The mixture A₄B₂C in a one-dimensional trap, with Gaussian forces

Four bosons A of mass 1, two bosons B of mass 2 and one particle C of mass 3 move in ℝ, each with p²/2m + ½mx² (ħ = ω = 1). A pair at distance r has V = 0 for AA, V = 0.8 exp(−r²/4) for AB, V = −0.2 exp(−r²/4) for AC, V = 0.2 exp(−r²/4) for BB and V = 0.8 exp(−r²/4) for BC. E is the ground-state energy.

Bounds, including those on the pairs' levels, are rounded outwards (lower ones down, upper ones up). The gap and percentages come from the printed numbers.

The total mass is 4 + 4 + 3 = 11. Post's identity makes H − 1/2 a sum of pair terms ½wp² + ½kr² + V, with k = mm′/11 and w = (m + m′)²/(11mm′). Bazley's projection certifies their levels.
pair | number | k | w | √(wk) | first order | level ≥
AA | 6 | 1/11 | 4/11 | 0.1818 | 0.0909 + 0 | 0.0909
AB | 8 | 2/11 | 9/22 | 0.2727 | 0.1364 + 0.6822 | 0.7593
AC | 4 | 3/11 | 16/33 | 0.3636 | 0.1818 − 0.1732 | 0.0073
BB | 1 | 4/11 | 4/11 | 0.3636 | 0.1818 + 0.1789 | 0.3597
BC | 2 | 6/11 | 25/66 | 0.4545 | 0.2273 + 0.7278 | 0.9438
So E ≥ 0.5 + 6 × 0.0909 + 8 × 0.7593 + 4 × 0.0073 + 0.3597 + 2 × 0.9438 = 9.3963.

The internal kinetic energy of A₄ and B₂ can be reshared, since any normalized mix of pᵢ − P/N, pⱼ − P′/N′ and two species' relative momentum is conjugate to r, with P and P′ their total momenta. A share s from N bosons of total mass M gives like pairs w = 4s/M, and n unlike pairs √w = Σ√(s(N − 1)²/Mn) + √((M + M′)²/11MM′n). A gives 0.46 (was 4/11) to AA, 0.12 (was 4/11) to AB and 0.42 (was 3/11) to AC; B gives 0.18 (was 4/11) to AB, 0.56 (was 4/11) to BB and 0.26 (was 3/11) to BC (0.54 s to optimize).
pair | w, rounded down | √(wk) | first order | level ≥
AA | 0.46 × 1 ≥ 0.46000 | 0.20449 | 0.1022 + 0 | 0.1022
AB | [√(0.12 × 9/32) + √(0.18 × 1/32) + √(1/22)]² ≥ 0.22270 | 0.2012 | 0.1006 + 0.7080 | 0.7416
AC | [√(0.42 × 9/16) + √(49/528)]² ≥ 0.62519 | 0.4129 | 0.2065 − 0.1703 | 0.0348
BB | 0.56 × 1 ≥ 0.56000 | 0.45126 | 0.2256 + 0.1747 | 0.3993
BC | [√(0.26 × 1/8) + √(49/264)]² ≥ 0.37344 | 0.4513 | 0.2257 + 0.7282 | 0.9426
Now E ≥ 0.5 + 6 × 0.1022 + 8 × 0.7416 + 4 × 0.0348 + 0.3993 + 2 × 0.9426 = 9.4697.

From above take exp(−½Σar²), with a = 0.1 for AA, 0.043 for AB, 0.32 for AC, 0.38 for BB and 0.37 for BC. A pair has ⟨r²⟩ = (1/2)R and ⟨exp(−r²/4)⟩ = (1 + R/4)^(−1/2), where R is its resistance in a network of conductances a. Modes within A have stiffness 4 × 0.1 + 2 × 0.043 + 1 × 0.32 = 0.806 and within B have stiffness 4 × 0.043 + 2 × 0.38 + 1 × 0.37 = 1.302. Energies are rounded up.
pair | R | (1/4)a(1/m + 1/m′) | (1/4)kR | ⟨V⟩ | all such pairs
AA | 2/0.806 ≈ 2.4814 | 0.05000 | 0.05640 | 0 | 0.63840
AB | (3/4)/0.806 + (1/2)/1.302 + 1/0.8129 ≈ 2.5447 | 0.01613 | 0.11567 | 0.62543 | 6.05784
AC | (3/4)/0.806 + 1/1.5148 ≈ 1.5907 | 0.10667 | 0.10846 | −0.16917 | 0.18384
BB | 2/1.302 ≈ 1.5361 | 0.09500 | 0.13965 | 0.17001 | 0.40466
BC | (1/2)/1.302 + 1/1.011 ≈ 1.373 | 0.07709 | 0.18723 | 0.69026 | 1.90916
With the centre of mass, E ≤ 9.6939.

So 9.4697 ≤ E ≤ 9.6939. The gap 0.2242 is 3.1% of the trial state's Σ|⟨V⟩| = 7.23, and resharing closed 25% of Post's. Gaussians of the unrounded widths overshoot the reshared levels by totals of 0.0033 for AA, 0.1710 for AB, 0.0110 for AC, 0.0015 for BB and 0.0058 for BC, leaving 0.0316 for the trial state's extra kinetic energy and rounding. Repulsion wins, as E is above the free 3.5.

Changing only AB gives:
V for AB | A's share to AB | Post | reshared | upper
−0.8 exp(−r²/4) | 0.57 | −1.227 | −1.152 | −1.119
0.4 exp(−r²/4) | 0.17 | 7.056 | 7.093 | 7.115
1.6 exp(−r²/4) | 0.46 | 12.281 | 12.310 | 14.313